The order of the levels of the tanh-regularized Coulomb potential

In the continuum in three dimensions, H = −½∇² + V(r) in atomic units, with V(r) = −tanh(2r)/r. A level's label starts with its number of radial nodes plus ℓ + 1. In what order do the lowest levels come, and how short a proof does each step have?

Bounds are rounded outwards (lower ones down, upper ones up), and each staircase's heights away from the curve that it bounds, sometimes with an extra margin. Gaps between levels come from the printed numbers.

At a fixed energy ε, w = √r times the radial function obeys w″ = Qw in the variable ln r, with Q = (ℓ + ½)² + 2r²(V − ε). By Sturm's theorem its zeros count the sector's levels below ε, and raising Q can only remove zeros. So a staircase above Q can prove that one level is below ε, and a staircase below Q that the next is above. The table lists consecutive levels from a validated integration, with the running number of states, not counting spin. It then gives the gap to the next level, between the middles of their intervals and relative to the lower one's binding energy, a separating ε, and the fewest steps found for the two staircases, with at most 60 each and round radii.

level | E between | states | gap | ε | steps
1s | −0.3900 and −0.3899 | 1 | 68% | −0.16 | 4 + 3
2p | −0.1244 and −0.1243 | 4 | 11% | −0.117 | 23 + 42
2s | −0.1104 and −0.1103 | 5 | 50% | −0.07 | 7 + 3
3d | −0.055554 and −0.055553 | 10 | 0.42% | – | none found
3p | −0.055322 and −0.055321 | 13 | 7.6% | – | none found
3s | −0.05112 and −0.05111 | 14 | 39% | −0.037 | 10 + 3
4f | −0.03125000 and −0.03124999 | 21 | 0.0035% | – | none found
4d | −0.03124892 and −0.03124891 | 26 | 0.33% | – | none found
4p | −0.031147 and −0.031146 | 29 | – | – | –

Three of these pairs of staircases are written out below. On a step of height ±k², let a be k times its length in ln r. Then y = w′/w becomes k(y + k tanh a)/(k + y tanh a) for +k², and k(y − k tan a)/(k + y tan a) for −k². A finite first step starts w at y = k, and the last step adds a zero if it's entered with y < −k. A wall is an infinitely high step, which starts w at zero or ends the count. Each row gives the radius where a step ends, its height (proved in interval arithmetic), a, the new y and the zeros so far. The proof itself uses unrounded a and y.

For 1s < −0.16, Q = 0.25 + 0.32r² − 2r tanh(2r), and a staircase above Q must give at least one zero:
r | height | a | y | zeros
1.15 | 0.26 | – | 0.5099 | 0
5.1 | −1.58 | 1.872 | −14.94 | 0
8.5 | 6.38 | 1.290 | 3.128 | 1
∞ | wall | – | – | 1

For 2p > −0.16, Q = 2.25 + 0.32r² − 2r tanh(2r), and a staircase below Q must give no zeros:
r | height | a | y | zeros
1.15 | 0.418 | – | 0.6465 | 0
6.8 | −0.875 | 1.662 | −1.660 | 0
∞ | 3.446 | – | k ≈ 1.856 | 0

For 2s < −0.07, Q = 0.25 + 0.14r² − 2r tanh(2r), and a staircase above Q must give at least two zeros:
r | height | a | y | zeros
0.53 | 0.26 | – | 0.5099 | 0
0.88 | −0.54 | 0.3726 | 0.1752 | 0
1.35 | −1.3 | 0.4879 | −0.3975 | 0
4.2 | −2.17 | 1.672 | 3.858 | 1
10 | −5.68 | 2.067 | −4.155 | 1
18 | 9.62 | 1.823 | 4.461 | 2
∞ | wall | – | – | 2

For 3d > −0.07, Q = 6.25 + 0.14r² − 2r tanh(2r), and a staircase below Q must give no zeros:
r | height | a | y | zeros
3.5 | 0.964 | – | 0.9818 | 0
13.5 | −0.893 | 1.276 | −0.4814 | 0
∞ | 4.764 | – | k ≈ 2.183 | 0

For 3s < −0.037, Q = 0.25 + 0.074r² − 2r tanh(2r), and a staircase above Q must give at least three zeros:
r | height | a | y | zeros
0.46 | 0.3 | – | 0.5477 | 0
0.78 | −0.4 | 0.3340 | 0.2524 | 0
1.2 | −1.1 | 0.4518 | −0.2297 | 0
3.9 | −2 | 1.667 | 5.379 | 1
5.6 | −6.4 | 0.9153 | 0.5548 | 1
7.7 | −8.6 | 0.9339 | −2.715 | 1
19.5 | −10.6 | 3.025 | −2.127 | 2
24.5 | −4.3 | 0.4733 | −6.719 | 2
37 | 27.6 | 2.166 | 6.518 | 3
∞ | wall | – | – | 3

For 4f > −0.037, Q = 12.25 + 0.074r² − 2r tanh(2r), and a staircase below Q must give no zeros:
r | height | a | y | zeros
7.4 | 1.5 | – | 1.225 | 0
22.5 | −1.27 | 1.253 | −0.5117 | 0
∞ | 4.71 | – | k ≈ 2.170 | 0